A three-state model of the C3–C6 π bond order in tetracyanoquinodimethane, bounded by hand

Tetracyanoquinodimethane, C₁₂H₄N₄, has the SMILES N#CC(C#N)=C1C=CC(=C(C#N)C#N)C=C1, whose order numbers its heavy atoms. It is held planar, with these (y, z) in Å and their images under y → −y and z → −z: N1 (−2.21, 4.17), C2 (−1.21, 3.57), C3 (0, 2.82), C6 (0, 1.43), C7 (1.24, 0.68). Hydrogens lie on the outer bisectors, with C–H = 1.09 Å. Take the Coulomb Hamiltonian Ĥ of 6 of its 16 valence π electrons (98 electrons in all are frozen) in 9 orbitals: π₆² π₇² π₈² of Hartree–Fock (RHF) in 6-31G, and the lowest 6 of the 8 virtual π combinations closest to the STO-3G space. A is the C3–C6 π bond order, ½(u†v + v†u) summed over spin, for their atomic p_x orbitals u and v, averaged over its D₂h images. Atomic orbitals are the valence STO-3G functions, projected on all valence π orbitals, inactive ones included, and Löwdin-orthogonalized.

Keep only the RHF determinant Φ and the normalized parts π₈² → π₉² of ĤΦ and π₈ → π₁₀ of AΦ. In that order, rounding defines a finite model. With rows separated by semicolons, the energy above Φ's, in 0.01 Eh, is
H = [0, 5, 0; 5, 33, −5; 0, −5, 35],
and A = 0.7678 + 0.01B, with
B = [0, 0, 14; 0, −43, 0; 14, 0, −18].
Enclose ⟨B⟩ in the lowest eigenvector ψ of H, whose eigenvalue is E₀. Bounds are rounded outwards.

The bounds on s² and 2sΔ, and the second proof's energy U, are rounded up before they are used. Widths and the percentage come from the printed numbers.

Without its first row and column, H has Gershgorin discs that start at 33 − 5 = 28 and 35 − 5 = 30. By interlacing, its second eigenvalue is at least β = 28. The discs of B give −43 ≤ B ≤ 14. A trial vector with mean energy U and variance σ² is within an angle of ψ whose sine s obeys s² ≤ σ²/(σ² + (β − U)²). If B has mean b and variance Δ² in it, splitting ψ along and across it gives b − 2sΔ − s²(b + 43) ≤ ⟨B⟩ ≤ b + 2sΔ + s²(14 − b).

Φ itself has U = b = 0, σ² = 5² = 25 and Δ² = 14² = 196. So s² ≤ 25/(25 + 28²) ≈ 0.0310, 2sΔ ≤ 4.93, and ⟨B⟩ lies in [−7, 6].

First-order perturbation theory gives (1, −5/33, 0/35), and 20 times that rounds to v = (20, −3, 0). Then v·v = 409, Hv = (−15, 1, 15) and Bv = (0, 129, 280), so U = −303/409 ≈ −0.740831, σ² = 451/409 − U² ≈ 0.55386, b = −387/409 ≈ −0.946 and Δ² = 95041/409 − b² ≈ 231.5. So s² ≤ 0.55386/(0.55386 + 28.741²) ≈ 0.000671, 2sΔ ≤ 0.789, and ⟨B⟩ lies in [−1.8, −0.1].

Correcting each entry but the first by its residual over H_ii − U gives (20, −3 + 1.2/33.7, −15/35.7), and 5 times that rounds to v = (100, −15, −2). Then v·v = 10229, Hv = (−75, 15, 5) and Bv = (−28, 645, 1436), so U = −7735/10229 ≈ −0.75618340, σ² = 5875/10229 − U² ≈ 0.0025341, b = −15347/10229 ≈ −1.500 and Δ² = 2478905/10229 − b² ≈ 240.1. So s² ≤ 0.0025341/(0.0025341 + 28.756²) ≈ 3.07×10⁻⁶, 2sΔ ≤ 0.0543, and ⟨B⟩ lies in [−1.56, −1.44].

Correcting each entry but the first by its residual over H_ii − U gives (100, −15 − 3.7/33.8, −2 − 3.5/35.8), and 5 times that rounds to v = (500, −76, −10). Then v·v = 255876, Hv = (−380, 42, 30) and Bv = (−140, 3268, 7180), so U = −193492/255876 ≈ −0.75619441, σ² = 147064/255876 − U² ≈ 0.0029172, b = −390168/255876 ≈ −1.525 and Δ² = 62251824/255876 − b² ≈ 241.0. So s² ≤ 0.0029172/(0.0029172 + 28.756²) ≈ 3.53×10⁻⁶, 2sΔ ≤ 0.0584, and ⟨B⟩ lies in [−1.59, −1.46].

A second proof needs no gap. If H + λB − L is positive, its mean in ψ gives λ⟨B⟩ ≥ L − E₀ ≥ L − U, with U = −0.75619 from the last v. Each L is just under the lowest eigenvalue of H + λB, found numerically, at the best of 12 round λ of each sign. For λ = 0.005 and L = −0.76421 that matrix is [0.76421, 5, 0.07; 5, 33.54921, −5; 0.07, −5, 35.67421]. Eliminating from the last row up, exactly but shown rounded, leaves [0.764073, 5.009811; 5.009811, 32.848424], and finally 0.764073 − 5.009811²/32.848424 ≈ 1×10⁻⁵. All pivots are positive, so ⟨B⟩ ≥ (−0.76421 + 0.75619)/0.005 = −1.604.

For λ = −0.005 and L = −0.74873 that matrix is [0.74873, 5, −0.07; 5, 33.96373, −5; −0.07, −5, 35.83873]. Eliminating from the last row up, exactly but shown rounded, leaves [0.748593, 4.990234; 4.990234, 33.266161], and finally 0.748593 − 4.990234²/33.266161 ≈ 1×10⁻⁵. All pivots are positive, so ⟨B⟩ ≤ (−0.74873 + 0.75619)/(−0.005) = −1.492.

The overlap of the first proof's intervals is 1.1 times narrower than the second's interval. Together they put ⟨B⟩ in [−1.56, −1.492], and this model's ⟨A⟩ in [0.7522, 0.75288]. Diagonalization (uncertified) gives E₀ = −0.75627, a second eigenvalue of 29.4 against β = 28, and ⟨B⟩ = −1.548, of whose size the width is 4.4%. With all ¹Ag states of these orbitals, ⟨A⟩ would be 0.730; the bounds cover neither the truncation nor the rounding.